A band-filling lower bound for the Hubbard model on the kagome lattice at n = 1

Spin-½ electrons move on an infinite two-dimensional lattice with sites A, B and C in each cell. Each cell's bonds, with the far end's cell offset in brackets, are A–B, A–C, B–C, B–A(1,0), C–A(0,1), B–C(1,−1). Each site has four bonds.

  H = −Σ_bonds t T_ij + Σ_sites U d_i,

with T_ij = Σ_σ (c†_iσ c_jσ + h.c.), n_i = n_i↑ + n_i↓ and d_i = n_i↑ n_i↓. Here t = 1 and U = 2. There is n = 1 electron per site, and e is the ground-state energy per site. How well does Pauli's principle for the Hubbard operators bound e?

Bounds are rounded outwards (lower ones down, upper ones up). Gaps and percentages come from the printed numbers.

All sites are equivalent, so a ground state averaged over lattice symmetries and spin rotations has ⟨n_iσ⟩ = 1/2. Split c_σ into ξ_σ = c_σ(1 − n_−σ) and η_σ = c_σ n_−σ. Their mean anticommutators are 1/2 and 1/2, with no cross term. On a site Σ_σ η†η = 2d and ξ†η = 0, so for any μ and λ, H − μN is a quadratic form in (ξ, η). Each level ε of the hopping matrix gives it the block [[ε − μ, ε − λ], [ε − λ, ε − μ + 1]]. Since 0 ≤ A†A ≤ {A, A†} for any sum A of these operators, the matching block of occupations lies between 0 and diag(1/2, 1/2). Its least energy f is the sum of the negative eigenvalues of that diagonal matrix times the form's block. They solve E² − τE + D = 0, with τ the product's trace and D its determinant. With both spins,
  e ≥ μ + 2 avg f(ε),
where avg is the mean over the levels.

At wave vector k the levels solve ε³ − (6 + 2 cos k₁ + 2 cos k₂ + 2 cos(k₁ − k₂))ε + 4 + 4 cos k₁ + 4 cos k₂ + 4 cos(k₁ − k₂) = 0. Let w sum the products of t over the walks of j steps from A to each site. By j:
    1: 1 on B(−1,0), C(0,−1), B, C. Σw² = 4.
    2: 4 on A; 1 on A(−1,0), B(−1,0), C(−1,0), B(−1,1), A(0,−1), B(0,−1), C(0,−1), B, C, A(0,1), C(1,−1), A(1,0). Σw² = 28.
    3: 7 on 4 sites; 4 on A; 2 on 10 sites; 1 on 12 sites. Σw² = 264.
    4: 28 on A; 15 on 4 sites; 12 on 4 sites; 11 on 4 sites; 6 on A(−1,1), A(1,−1); 4 on 8 sites; 3 on 4 sites; 2 on A(−1,−1), A(1,1); 1 on 16 sites. Σw² = 3004.
    5: 66 on 4 sites; 60 on A; 36 on 4 sites; 34 on 4 sites; 32 on A(−1,1), A(1,−1); 20 on 8 sites; 17 on 4 sites; 8 on A(−1,−1), A(1,1); 6 on 4 sites; 5 on 8 sites; 4 on 4 sites; 2 on 10 sites; 1 on 12 sites. Σw² = 37824.
    6: 264 on A; 196 on 4 sites; 152 on 4 sites; 139 on 4 sites; 112 on A(−1,1), A(1,−1); 79 on 8 sites; 63 on 4 sites; 44 on A(−1,−1), A(1,1); 32 on 4 sites; 29 on 8 sites; 24 on 4 sites; 12 on A(−2,2), A(2,−2); 11 on 8 sites; 7 on 8 sites; 5 on 4 sites; 3 on 4 sites; 2 on 8 sites; 1 on 16 sites. Σw² = 502784.
The moment M_j = avg ε^j is (−1)^j w at the start, and M_2j = Σw². These and longer walks give M_1 = 0, M_2 = 4, M_3 = −4, M_4 = 28, M_5 = −60, M_6 = 264, M_7 = −784 and M_8 = 3004.

A site's |t| add up to 4, so x = ε/4 lies in [−1, 1], and any polynomial p(x) ≤ f there gives a bound. It suffices that p ≤ 0, p ≤ τ and p² − τp + D ≥ 0, which exact root isolation confirms. The mean of x^j is M_j/4^j, shown rounded where it is long.
  μ = 0.5, λ = 0: τ = ε, D = −0.0625, p = −1.941x² + 2x − 0.546, and 0.5 + 2(−0.546 − 1.941 × 0.25) gives e ≥ −1.5625.
  μ = 1.2, λ = 0.8: τ = ε − 0.7, D = 0.05ε − 0.1, p = −0.76x⁴ − 1.975x³ − 1.841x² + 3.25x − 0.89, and 1.2 + 2(−0.89 − 1.841 × 0.25 − 1.975 × (−0.0625) − 0.76 × 0.10938) gives e ≥ −1.4199.
  μ = 1.2, λ = 0.8: τ = ε − 0.7, D = 0.05ε − 0.1, p = 0.929x⁶ + 1.718x⁵ − 0.342x⁴ − 2.658x³ − 2.108x² + 3.322x − 0.862, and 1.2 + 2(−0.862 − 2.108 × 0.25 − 2.658 × (−0.0625) − 0.342 × 0.10938 + 1.718 × (−15/256) + 0.929 × 33/512) gives e ≥ −1.4022.
For the last, with each entry rounded from its exact value:
ε | τ | D | roots | f | p
−4 | −4.700 | −0.300 | −4.763, 0.063 | −4.763 | −4.765
−3 | −3.700 | −0.250 | −3.766, 0.066 | −3.766 | −3.768
−2 | −2.700 | −0.200 | −2.772, 0.072 | −2.772 | −2.778
−1 | −1.700 | −0.150 | −1.784, 0.084 | −1.784 | −1.786
0 | −0.700 | −0.100 | −0.822, 0.122 | −0.822 | −0.862
1 | 0.300 | −0.050 | −0.119, 0.419 | −0.119 | −0.204
2 | 1.300 | 0 | 0, 1.300 | 0 | −0.013
3 | 2.300 | 0.050 | 0.022, 2.278 | 0 | −0.213
4 | 3.300 | 0.100 | 0.031, 3.269 | 0 | −0.001

Upper bounds come from trial states. Uncorrelated sites, filled at random so as to minimize just the on-site terms, have energy 0. A Hartree–Fock state with no appreciable local spins and about equal densities on all sites gives e ≤ −1.2286. Separate strips holding 8/9 of the bonds, in matrix-product states of bond dimension 50, give e ≤ −1.0965. A gap is the distance from a lower bound to −1.2286, relative to the energy 1.2286 gained over the uncorrelated sites.

Higher degrees use longer walks:
highest degree allowed | μ | λ | lower bound | gap | seconds
2 | 0.5 | 0 | −1.5625 | 27% | 0.2
4 | 1.2 | 0.8 | −1.4199 | 16% | 0.2
6 | 1.2 | 0.8 | −1.4022 | 14% | 0.2
8 | 0.94 | 0.46 | −1.3534 | 10% | 0.3
12 | 0.98 | 0.49 | −1.3470 | 9.6% | 0.4
16 | 0.94 | 0.47 | −1.3441 | 9.4% | 0.5
24 | 0.95 | 0.48 | −1.3433 | 9.3% | 1

Bounding the two parts of H separately gives −1.7350 for the free band (at degree 24) and 0 for the on-site term, a gap of 41%. The table's last row closes 77% of that. With λ = μ, so that no multiple of ξ†η = 0 is added to H − μ Σ c†c, degree 24 gives −1.5272 in place of −1.3433.

Anderson's bound instead spreads one cell of H − μN over equivalent terms of an operator h on the sites A01 B01 C01 A02 C10 A11, numbered from 1, and takes its lowest level over all particle numbers. Sites are named by position, so B10 is site B of cell (1,0). The best weights, at μ = 1.74, round to
  h = −1.34 T_12 − 0.59 T_13 − 1.39 T_23 − 2.26(T_25 + T_26)/2 − 0.1 T_34 − 0.32 T_56 + 0.71 d_1 + 3.41 d_2 + 0.87 d_3 + 0.04 d_4 + 0.97(d_5 + d_6)/2 − 0.79 n_1 − 2.51 n_2 − 0.91 n_3 + 0.01 n_4 − 1.02(n_5 + n_6)/2.
With 0, 1, 2, … electrons the lowest levels are about 0.00, −4.45, −7.94, −8.94, −9.822, −9.864, −9.869, −9.868, −9.73, −9.48, −9.03, −7.24, −4.44. The proved minimum gives e ≥ [−9.8687 + 1.74 × 3]/3 ≥ −1.5496. A separate certificate, not shown, has less rounded coefficients, and its own minimum over all particle numbers gives −1.5495.
Below, n varies, and new upper bounds are from mean-field states.
n | separate parts | degree 24 | cluster | upper bound
1/4 | −0.8466 | −0.8337 | −0.9772 | −0.8116
1/2 | −1.4377 | −1.3686 | −1.5703 | −1.3049
3/4 | −1.7614 | −1.5528 | −1.7059 | −1.4741
1 | −1.7350 | −1.3433 | −1.5495 | −1.2286
The cluster never beats the degree-24 bound here.

Result: −1.3433 ≤ e ≤ −1.2286, a gap of 9.3%. The lower bound comes from band filling at degree 24, by a separate certificate that is not shown.